An acceptor in a cubic valence band

The Luttinger parameters are γ₁ = 1, γ₂ = 0.3 and γ₃ = 0.2. With spin-3/2 matrices J, in effective atomic units, H = 0.875p² − 0.3Σ_a p_a²J_a² − 0.2Σ_(a<b) p_ap_b(J_aJ_b + J_bJ_a) − 1/r. Enclose E, the lowest level with F_z = L_z + J_z ≡ 1/2 mod 4 and odd parity, in the 3D continuum.

Bounds, including intermediate ones, are rounded outwards (lower ones down, upper ones up); even an exact value may get a small safety margin. Gaps and percentages come from the printed numbers.

The bands' inverse masses are 0.4 and 1.6 along [001], and 0.6 and 1.4 along [111]. The kinetic energy is ½p·Gp for a 12×12 matrix G, whose symmetric choice has eigenvalues 0.02918 (×4), 1 (×2), 1.371 (×4) and 2.2 (×2). The momenta commute, so 0.4iε_abc J_c can be added to G_ab for free, which makes them 0.4 (×6), 0.8 (×4) and 3.2 (×2).

The kinetic energy is at least 0.1995p², and the sector's lowest Coulomb level has n = 2, so E ≥ −1/(2·0.399·2²) ≥ −0.3133. From above, the trial function r e^(−λr) with nℓ, m, spin = 2p, 1, −1/2 has ⟨H⟩ = 0.44λ² − 0.5λ, and λ = 0.57 gives E ≤ −0.1420.

To prove E ≥ ε, show that H − ε has no negative eigenvalue. For a share t of the kinetic energy, write H − ε = [t(p² + λ²)/2 − 1/r] + W. The bracket is diagonal in the Sturmians, which are Coulomb functions with the common exponent λ and ⟨1/r⟩ = 1. Its entries are tλn − 1, with n = radial nodes + ℓ + 1, so only the first few are negative. W is a sum of squares ‖Xψ‖². Projecting each Xψ on a few Sturmians can only lower it, and leaves a finite matrix (Bazley–Fox).

Now every square is projected on n ≤ N + 1 and ℓ ≤ max ℓ + 1. The upper bound is Rayleigh–Ritz's on n ≤ N, with its own λ, and both are checked in interval arithmetic.
N | max ℓ | functions | λ | t | lower | upper | gap/binding | seconds, given λ
2 | 1 | 3 | 1.1 | 0.398 | −0.244 | −0.204 | 0.17 | 0.2
3 | 2 | 6 | 1.1 | 0.39 | −0.2404 | −0.204 | 0.16 | 0.2
4 | 3 | 16 | 1.1 | 0.38 | −0.2330 | −0.2296 | 0.015 | 0.2
6 | 5 | 47 | 1.5 | 0.2 | −0.23142 | −0.23094 | 0.0021 | 0.2
8 | 6 | 89 | 1.5 | 0.2 | −0.231264 | −0.231112 | 6.6e-4 | 0.2
11 | 7 | 212 | 2 | 0.11 | −0.231203 | −0.2311824 | 8.9e-5 | 0.4
15 | 8 | 356 | 2 | 0.11 | −0.2311904 | −0.2311856 | 2.1e-5 | 0.8
19 | 9 | 690 | 2.5 | 0.073 | −0.23118831 | −0.23118783 | 2.1e-6 | 3
The binding energy obeys 0.23118783 ≤ −E ≤ 0.23118831, and relative gaps use its lower end. The earlier lower bound falls short of the best upper one by 36% (G's least eigenvalue).

At N = 11 and ε = −0.231203, W = ½p·(G − 0.11)p + 0.011203.

Keeping only the lowest angular momenta, at N = 11 and the same λ, with t searched afresh:
max ℓ | its weight in ψ at N = 19 (uncertified) | lower | upper
1 | 0.9546 | −0.251 | −0.204
3 | 0.0437 | −0.23190 | −0.23027
5 | 0.0016 | −0.231228 | −0.231136

The best Ritz function's moments (uncertified), with the first trial's in brackets, are ⟨1/r⟩ ≈ 0.462 (0.285), ⟨r⟩ ≈ 2.73 (4.39), ⟨p²⟩ ≈ 0.904 (0.325), ⟨J_z⟩ ≈ 0.212 (−0.500) and ⟨J_z²⟩ ≈ 0.953 (0.250).

Other levels, bounded the same way:
sector | level | lower | upper | level − E ≥ | ≤
F_z ≡ 3/2 mod 4, even | 1 | −0.64423 | −0.64389 | −0.41305 | −0.41270
F_z ≡ 1/2 mod 4, even | 1 | −0.64423 | −0.64389 | −0.41305 | −0.41270
F_z ≡ 3/2 mod 4, odd | 1 | −0.23121 | −0.23118 | −0.00003 | 0.00001

Varying a factor on γ₂ and γ₃:
factor | binding at least | at most
0.3 | 0.14275 | 0.14276
0.6 | 0.16922 | 0.16923
0.9 | 0.21122 | 0.21124
1 | 0.23118 | 0.23119